Zero-point energy of ¹²⁷I¹⁹F from local energies

The ¹Σ⁺ state of ¹²⁷I¹⁹F, not rotating, is modelled in cm⁻¹ on the whole line by

H = −3.305 d²/dx² + V, V = 28930y² − 300y³ + 600y⁴, y = 1 − e⁻ˣ < 1.

Here x = 1.8(r − 1.915) for a bond length r in Å, and the reduced mass 16.525 u gives the kinetic coefficient K = 3.305. V was fitted to CCSD(T)/def2-TZVPP energies from 1.72 to 2.25 Å (rms error 2 cm⁻¹ about its unrounded minimum) and made to keep a single well outside that range; the rounded numbers define H.

Enclose the lowest eigenvalue E₀, and test the spectroscopic formulas for ¹²⁷I¹⁹F against it. All claims are about this model, not about experiment.

Bounds, including any figure marked "at least", are rounded outwards (lower ones down, upper ones up). Slacks and percentages come from the printed numbers.

Expanding, V = 28930(x² − 1.01x³ + 0.6196x⁴ + …). Perturbation theory then gives levels Y₀₀ + ωₑ(v + ½) − ωₑxₑ(v + ½)², with ωₑ = 2√(3.305·28930) = 618.429139, ωₑxₑ = 3.254258 and Dunham's constant Y₀₀ = 0.029911.

A Morse curve D(y − η)² has levels (2v + 1)√(KD)(1 − η) − K(v + ½)². With D = 28892 and η = 0, V minus that curve is about 38y² − 300y³ + 600y⁴, which is at least 0 (lowest at y = 0.000). So

E₀ ≥ √(3.305·28892) − 3.305/4 ≥ 308.18.

For A = d/dx + W(y), H = K A†A + U with U = V − KW² + K(1 − y)dW/dy, so E₀ ≥ min U. A linear W repeats the Morse comparison. A term wy² in W would cancel the −300y³ at w ≈ −0.485, and keeps U bounded below for |w| < √(600/3.305) = 13.5. Take

W = −0.50518 + 93.573y − 0.484y²,
U ≈ 308.4153 + 0.004681y − 6.687y² − 0.6375y³ + 599.2y⁴.

U has minima 308.3966 at y = −0.074 and 308.3967 at y = 0.075, so E₀ ≥ 308.396. That removes 86% of the Morse bound's slack. It is still 0.035 under the best upper bound below, 308.4307034. In an uncertified grid solution the discarded K⟨A†A⟩ accounts for 1.0×10⁻⁵ cm⁻¹, and the rest is the mean of U above the bound.

From above, take φ = exp(−93.09x − 93.6e⁻ˣ). Integrating by parts, 187.2⟨yⁿ⁺¹⟩ = (1.02 − n)⟨yⁿ⟩ + n⟨yⁿ⁻¹⟩, so ⟨y⟩ = 0.005449, ⟨y²⟩ = 0.005342462470, ⟨y³⟩ = 3.0245×10⁻⁵ and ⟨y⁴⟩ = 8.52965×10⁻⁵. The kinetic energy is 3.305·93.09/2, and

E₀ ≤ ⟨H⟩ ≈ 153.8312250 + 154.5574393 − 0.0090734 + 0.0511779, at most 308.430769.

The local energy Hφ/φ ≈ 308.488 + 6.187y − 24.97y² − 300y³ + 600y⁴ has variance σ² = 0.11214. Also V ≥ 28900y² − 1, which puts E₁ above 918.7. Temple's inequality, E₀ ≥ ⟨H⟩ − σ²/(E₁ − ⟨H⟩), then lowers ⟨H⟩ by 0.11214/(918.7 − 308.430769) ≈ 0.0001838, to E₀ ≥ 308.430584.

Now multiply φ by a polynomial F(y). Any positive ψ gives Barta's bound E₀ ≥ min Hψ/ψ, which is the factorization with W = −ψ′/ψ; a linear program chooses F for it. Temple's bound uses the F of lowest energy (Ritz's). Each slack is the distance below 308.4307034, relative to the anharmonic shift |E₀ − ωₑ/2| = 0.784.

degree ≤ | Barta | slack | Temple | slack | Ritz (upper) | time
0 | 303.10 | 680% | 308.430584 | 0.015% | 308.430769 | 100 ms
2 | 308.08 | 45% | 308.43058 | 0.016% | 308.430756 | 400 ms
4 | 308.407 | 3.0% | 308.4307033 | 1.3×10⁻⁵% | 308.4307035 | 500 ms
6 | 308.43050 | 0.026% | 308.4307033 | 1.3×10⁻⁵% | 308.4307034 | 800 ms
8 | 308.4306968 | 0.00084% | 308.4307033 | 1.3×10⁻⁵% | 308.4307034 | 900 ms

Barta's certificate for degree ≤ 4 is F = 1 − 0.00477y + 0.011y² + 0.171y³ + 0.044y⁴. Its local energy dips to 308.4078 at y = −0.069 and 308.4084 at y = 0.065, while φ has an rms width of 0.073 in y. Sturm's theorem shows that neither F nor (H − 308.407)(Fφ)/φ has a root with y ≤ 1.

Barta's bound passes Temple's for φ alone at degree 8. For ¹²⁷I¹⁹F the best enclosure is 308.4307033 ≤ E₀ ≤ 308.4307034 cm⁻¹. Hence ωₑ/2 = 309.215 is too high by at least 0.78, ωₑ/2 − ωₑxₑ/4 = 308.4010 is too low by at least 0.029 and ωₑ/2 − ωₑxₑ/4 + Y₀₀ = 308.430916 is too high by at least 0.00021.

Gaps and ratios use the printed bounds unless stated. Intermediate decimals and uncertified values are each rounded from full precision. The final lower bound is the table's at degree 4, and the worked certificates are lower rungs.